Ground-state phase diagram of the hard-core lattice gas on the chain

The infinite chain has a site at every integer x, and R is the distance between two sites. Each site has an occupation n = 0 or 1, and H = Σ V nᵢnⱼ − Σ μ nᵢ, counting each pair once, with couplings labelled by symmetry class. No two particles may form a pair of class 1, 2 or 3.

class | R² | example | pairs per site
1 | 1 | 0 to 1 | 1
2 | 4 | 0 to 2 | 1
3 | 9 | 0 to 3 | 1
4 | 16 | −3 to 1 | 1
5 | 25 | −4 to 1 | 1
7 | 49 | −5 to 2 | 1

Bound the ground-state energy per site, E₀, for all real V₄, V₅, V₇ and μ.

With spatial averages θ = ⟨n⟩ and P = ⟨nᵢnⱼ⟩, the energy per site is E = −μθ + V₄P₄ + V₅P₅ + V₇P₇. An inequality that holds in every state of a small cluster can be averaged over all the cluster's symmetry images. That makes it a linear constraint on these moments in any configuration, periodic or not. Below, a, b, c, … are the values on a cluster's sites, in order, and brackets give the classes of their pairs.

On the straight row a at −4, b at 0, c at 1, d at 3 [bc, bd, cd excluded; ab in class 4; ac in 5; ad in 7], the integer N = b+c+d−a has ⟨N⟩ = 2θ and ⟨N²⟩ = 4θ − 2P₄ − 2P₅ − 2P₇, so N(N−1) ≥ 0 gives L₁ = θ − P₄ − P₅ − P₇ ≥ 0.
On the straight row a at −3, b at −2, c at −1, d at 0, e at 1, f at 2, g at 3, k at 4, add these lines, whose means follow the arrows:
  −(b + c + d + e + f + g) → −6θ
  bf + cg → 2P₄
  bg → P₅
  −ak → −P₇
Over 19 allowed states the least sum is −1, so L₂ = 1 − 6θ + 2P₄ + P₅ − P₇ ≥ 0.

These, with the obvious P₄ ≥ 0, P₅ ≥ 0 and P₇ ≥ 0, enclose a polytope with 5 vertices. As E is linear, its least value at a vertex bounds E₀ from below.

vertex | k with Lₖ = 0 | θ | P₄ | P₅ | P₇ | E
I | 1 | 0 | 0 | 0 | 0 | 0
II | 1, 2 | 1/4 | 1/4 | 0 | 0 | (V₄ − μ)/4
III | 1, 2 | 1/5 | 0 | 1/5 | 0 | (V₅ − μ)/5
IV | 2 | 1/6 | 0 | 0 | 0 | −μ/6
V | 1, 2 | 1/7 | 0 | 0 | 1/7 | (V₇ − μ)/7

Periodic structures realize these:
I: the empty lattice.
II: particles only where x ≡ 0 mod 4 (4-site cell).
III: particles only where x ≡ 0 mod 5 (5-site cell).
IV: particles only where x ≡ 0 mod 6 (6-site cell).
V: particles only where x ≡ 0 mod 7 (7-site cell).

As all 5 are realized, the bound is always exact. A realized vertex is a ground state wherever no adjacent vertex (in brackets) is lower, for example:
III: μ ≥ V₅ (I), 5V₄ ≥ 4V₅ + μ (II), μ ≥ 6V₅ (IV), 5V₇ + 2μ ≥ 7V₅ (V).
IV: μ ≥ 0 (I), 3V₄ ≥ μ (II), 6V₅ ≥ μ (III), 6V₇ + μ ≥ 0 (V).
V: μ ≥ V₇ (I), 7V₄ ≥ 4V₇ + 3μ (II), 7V₅ ≥ 5V₇ + 2μ (III), 6V₇ + μ ≤ 0 (IV).

The last table starts from the box in which each moment has its own range, and admits the Lₖ by cluster size. It counts the region's vertices and those that a structure realizes. The searches whose results were kept took 0.04 s, with candidate clusters and inequalities already listed.

inequalities | vertices | realized | relative volume
none | 16 | 1 | 20200
up to 4 sites | 5 | 1 | 840
up to 8 sites | 5 | 5 | 1.00